Diffusion coefficient of a generalized exclusion process with up to 2 particles a site

Each site of an infinite chain holds 0 to 2 particles. Strings of adjacent sites change at these rates:
10 ⇌ 01: 3 both ways
11 ⇌ 02: 4 forward, 2 back
20 ⇌ 11: 2 forward, 4 back
21 ⇌ 12: 3 both ways
In equilibrium the sites are independent, and 0, 1, 2 have probabilities 1/11, 2/11, 8/11. Particles are conserved, so there is no gap: if nothing else is conserved, hydrodynamics predicts that a wave of small wave number k relaxes at the rate Dk². Bound the Green–Kubo coefficient D.

Bounds are rounded outwards (lower ones down, upper ones up). Percentages come from the printed bounds, and the one after “at least” is rounded down.

The density is 18/11, and the particle number's variance per site is χ = 50/121. By the Varadhan–Spohn formula, Dχ is the infimum of ΣPc(d + δG)². The sum is over the forward moves, of probability P, rate c and particle displacement d, and δG is the change in any weighted count G of local patterns. G = 0 gives Dχ ≤ (2/121)(3) + (4/121)(4) + (8/121)(2) + (16/121)(3) = 86/121, so D ≤ 43/25.

Upper bounds. Let N count a pattern, with * for any site. Scaling one count optimally removes b²/A, where b = ΣPc·d·δG and A = ΣPc·δG². For G = N(12) − N(21), the flux Pc, in units of 1/14641, splits by (d, δG) as (1, −1): 960, (1, 0): 7510, (1, 1): 1504, (1, 2): 432. The distinct gains from a pattern of up to 3 sites that contains no 0, alone or less its mirror image:
G | b | A | D ≤
N(12) | 64/1331 | 0.3584 | 1.705
N(112) | 128/14641 | 0.3266 | 1.720
N(122) | 512/14641 | 0.2754 | 1.710
N(12) − N(21) | 128/1331 | 0.2863 | 1.642
N(112) − N(211) | 256/14641 | 0.08576 | 1.712
N(122) − N(221) | 0.06994 | 0.2659 | 1.676
Together, N(12) − N(21) and N(122) − N(221) have A = [[4192/14641,25088/161051], [25088/161051,471040/1771561]] and b = (128/1331, 1024/14641). The weights −A⁻¹b = (−88/311, −0.0973) remove b·A⁻¹b, and give D ≤ 1.638.

Lower bounds. Take other reversible rates a, of either sign, on the same moves, such that forward minus backward rates in a window equal h(window less its last site) − h(window less its first). Then ΣPa·δG = 0 for every G, and Cauchy–Schwarz gives Dχ ≥ (ΣPad)²/Σ(Pa²/c).
With each rule padded to 2 sites, take a = −1 for 10→01, 12 for 11→02, 6 for 20→11, 7 for 21→12. Then h = −[1] + 6[2], where brackets test a pattern. So Dχ ≥ (206/121)²/(50/11), and D ≥ 1.543.
With each rule padded to 4 sites, take a = 1 for 0100→0010, 4 for 0101→0011, 1 for 0102→0012, 4 for 1100→1010, 7 for 1101→1011, 4 for 1102→1012, 1 for 2100→2010, 4 for 2101→2011, 1 for 2102→2012, 8 for 0110→0020, 8 for 0111→0021, 10 for 0112→0022, 8 for 1110→1020, 8 for 1111→1021, 10 for 1112→1022, 6 for 2110→2020, 6 for 2111→2021, 8 for 2112→2022, 4 for 0200→0110, 4 for 0201→0111, 3 for 0202→0112, 4 for 1200→1110, 4 for 1201→1111, 3 for 1202→1112, 5 for 2200→2110, 5 for 2201→2111, 4 for 2202→2112, 3 for 0210→0120, 4 for 0211→0121, 4 for 0212→0122, 4 for 1210→1120, 5 for 1211→1121, 5 for 1212→1122, 4 for 2210→2120, 5 for 2211→2121, 5 for 2212→2122. Then h = [*1*] + 3[*11] + 4[*2*] + [*22] − 3[1*1] + 3[11*] − 4[112] + 4[121] + [2*2] − 4[211] − 2[212] + [22*] − 2[222]. So Dχ ≥ (1598/1331)²/(2.1535), and D ≥ 1.619.

Optimizing over all patterns, or all such rates, within a window:
sites | independent choices of a | D ≥ | D ≤ | seconds
2 | 2 | 1.543 | 1.6419 | <0.01
3 | 2 | 1.543 | 1.6363 | 0.01
4 | 8 | 1.622 | 1.6354 | 0.09
5 | 16 | 1.624 | 1.6352 | 0.9
6 | 54 | 1.6326 | – | 0.6

So 1.6326 ≤ D ≤ 1.6352, a width of 0.16% of the upper bound. The uncorrelated estimate G = 0 is too high by at least 5.1%. With the same rates at other densities (a on 5 sites, G on 4):
density | bound from G = 0 | D ≥ | D ≤
34/107 | 1.764 | 1.678 | 1.688
22/23 | 1.524 | 1.362 | 1.388
150/79 | 2.207 | 2.181 | 2.184
1314/667 | 2.637 | 2.632 | 2.633